Consistent marginals for the spin-(½, 1) XXZ two-leg ladder

Each cell n ∈ ℤ has spins aₙ and bₙ of lengths ½ and 1 (ħ = 1), and

H = Σₙ [aˣₙaˣₙ₊₁ + aʸₙaʸₙ₊₁ + bˣₙbˣₙ₊₁ + bʸₙbʸₙ₊₁ + 3 (aᶻₙaᶻₙ₊₁ + bᶻₙbᶻₙ₊₁ + aᶻₙbᶻₙ) + aˣₙbˣₙ + aʸₙbʸₙ].

Bound the ground-state energy per cell, e, by requiring a cluster's density matrix to look translation invariant.

Gaps and percentages come from the printed, rounded numbers, unless stated otherwise.

On the consecutive sites b₁, a₂, b₂, a₃, b₃ (written b₁…b₃), sharing each term equally among its copies gives

K = aˣ₂aˣ₃ + aʸ₂aʸ₃ + (1/2) (bˣ₁bˣ₂ + bʸ₁bʸ₂ + bˣ₂bˣ₃ + bʸ₂bʸ₃ + aˣ₂bˣ₂ + aʸ₂bʸ₂ + aˣ₃bˣ₃ + aʸ₃bʸ₃) + 3 aᶻ₂aᶻ₃ + (3/2) (bᶻ₁bᶻ₂ + bᶻ₂bᶻ₃ + aᶻ₂bᶻ₂ + aᶻ₃bᶻ₃),

whose translates add up to H. The lowest sectors of K begin at −4.223 for total Sᶻ = 0 (26 states), −5.51623 for ±1 (22) and −2.496 for ±2 (13). So e ≥ −5.5163 (bounds are verified and rounded outwards). Averaged over translations, the true state has the same reduced density matrix (marginal) on b₁a₂b₂ and b₂a₃b₃, and minimizing ⟨K⟩ under that condition raises the bound to −5.4571. To see what matters, each row below requires one more operator to have the same mean on all its copies in the cluster. Each was picked for its gain and simplicity, from up to 13 tried at that step. Any last rows that gained almost nothing are left out.

operator | copies' means in the previous optimal density matrix | e ≥ | part of the full gain so far | lost if only this row is dropped (from unrounded values)
(bᶻₙ)² | 0.981, 0.963, 0.976 | −5.4929 | 40% | 21%
bˣₙaˣₙ₊₁ + bʸₙaʸₙ₊₁ | 0.011, 0.028 | −5.4689 | 80% | 5%
aˣₙbˣₙ + aʸₙbʸₙ | −0.066, −0.142 | −5.4614 | 93% | 16%
aᶻₙbᶻₙ | −0.462, −0.466 | −5.4593 | 96% | 4%
bˣₙaˣₙ₊₁(bᶻₙ₊₁)² + bʸₙaʸₙ₊₁(bᶻₙ₊₁)² | 0.015, 0.017 | −5.4588 | 97% | 0.9%

The multipliers of these conditions add terms that cancel between translates. Rounded, they give the certificate

K′ = aˣ₂aˣ₃ + aʸ₂aʸ₃ + 0.5 (bˣ₁bˣ₂ + bʸ₁bʸ₂) + 0.5 (bˣ₂bˣ₃ + bʸ₂bʸ₃) + 3 aᶻ₂aᶻ₃ + 1.5 bᶻ₁bᶻ₂ + 1.5 bᶻ₂bᶻ₃ + 0.72 (aˣ₂bˣ₂ + aʸ₂bʸ₂) + 0.28 (aˣ₃bˣ₃ + aʸ₃bʸ₃) + 2.26 aᶻ₂bᶻ₂ + 0.74 aᶻ₃bᶻ₃ + 0.58 (bᶻ₁)² − 1.99 (bᶻ₂)² + 1.41 (bᶻ₃)² − 1.99 (bˣ₁aˣ₂ + bʸ₁aʸ₂) + 1.99 (bˣ₂aˣ₃ + bʸ₂aʸ₃) − 0.45 [bˣ₁aˣ₂(bᶻ₂)² + bʸ₁aʸ₂(bᶻ₂)²] + 0.45 [bˣ₂aˣ₃(bᶻ₃)² + bʸ₂aʸ₃(bᶻ₃)²].

The lowest sectors of K′ begin at −5.455 for total Sᶻ = 0, −5.4588 for ±1 and −3.868 for ±2. So e ≥ −5.4588. The full −5.4571 uses all the conditions, in a separate certificate.

Matrix-product states of bond dimension χ give e ≤ −5.380 (χ = 2), −5.4102 (χ = 4) and −5.4107 (χ = 8 to 32). The best product state found has −5.2500, so the correlation energy is about 0.1607. The table's three lower bounds impose no condition, equal means for the terms of H, and equal marginals. The gap from the third to −5.4107 is given relative to the correlation energy.

best cluster tried of each length | states | no condition | terms of H | marginals | gap | time
a₁…b₂ | 36 | −5.722 | −5.722 | −5.722 | 194% | 0.4 s
b₁…b₃ | 108 | −5.5163 | −5.4926 | −5.4571 | 29% | 0.1 s
b₁…a₄ | 216 | −5.481 | −5.467 | −5.4146 | 2.4% | 0.2 s
b₁…b₄ | 648 | −5.464 | −5.4143 | −5.4126 | 1.2% | 1 s

Hence −5.4126 ≤ e ≤ −5.4107. The lower bound comes from the marginals on b₁…b₄, by a separate certificate that is not printed. On b₁…b₄, operators outside H close 47% of the gap left at −5.4143.

uncertified mean (a selection) | optimum on 5 spins | on 7 | trial state
aˣₙaˣₙ₊₁ + aʸₙaʸₙ₊₁ | −0.165 | −0.057 | −0.056
bˣₙbˣₙ₊₁ + bʸₙbʸₙ₊₁ | −0.201 | −0.178 | −0.172
aᶻₙaᶻₙ₊₁ | −0.246 | −0.242 | −0.242
bᶻₙbᶻₙ₊₁ | −0.968 | −0.967 | −0.969
aˣₙbˣₙ + aʸₙbʸₙ | −0.069 | −0.100 | −0.098
aᶻₙbᶻₙ | −0.460 | −0.483 | −0.484
(bᶻₙ)² | 0.979 | 0.980 | 0.981
bˣₙaˣₙ₊₁ + bʸₙaʸₙ₊₁ | 0.023 | 0.015 | 0.014

The optimum has entropy 1.04 bits on b₁…b₃ but 1.34 on b₁a₂b₂, a drop that no translation-invariant state can have. On b₁…b₄ the drop is 0.21 bits.

With coefficient g on O = aᶻₙaᶻₙ₊₁ + bᶻₙbᶻₙ₊₁ + aᶻₙbᶻₙ, equal marginals within b₁…a₄ and freshly optimized trial states with χ ≤ 16 give:

g | e ≥ | e ≤ | product state | gap | ⟨O⟩ at the optimum | in the trial state
0.75 | −2.282 | −2.174 | −1.750 | 25% | −0.513 | −0.477
1.5 | −3.011 | −2.961 | −2.625 | 15% | −1.382 | −1.495
3 | −5.4146 | −5.4107 | −5.2500 | 2.4% | −1.690 | −1.695
4.5 | −7.98228 | −7.98140 | −7.87500 | 0.83% | −1.725 | −1.726
6 | −10.57993 | −10.57961 | −10.50000 | 0.40% | −1.736 | −1.737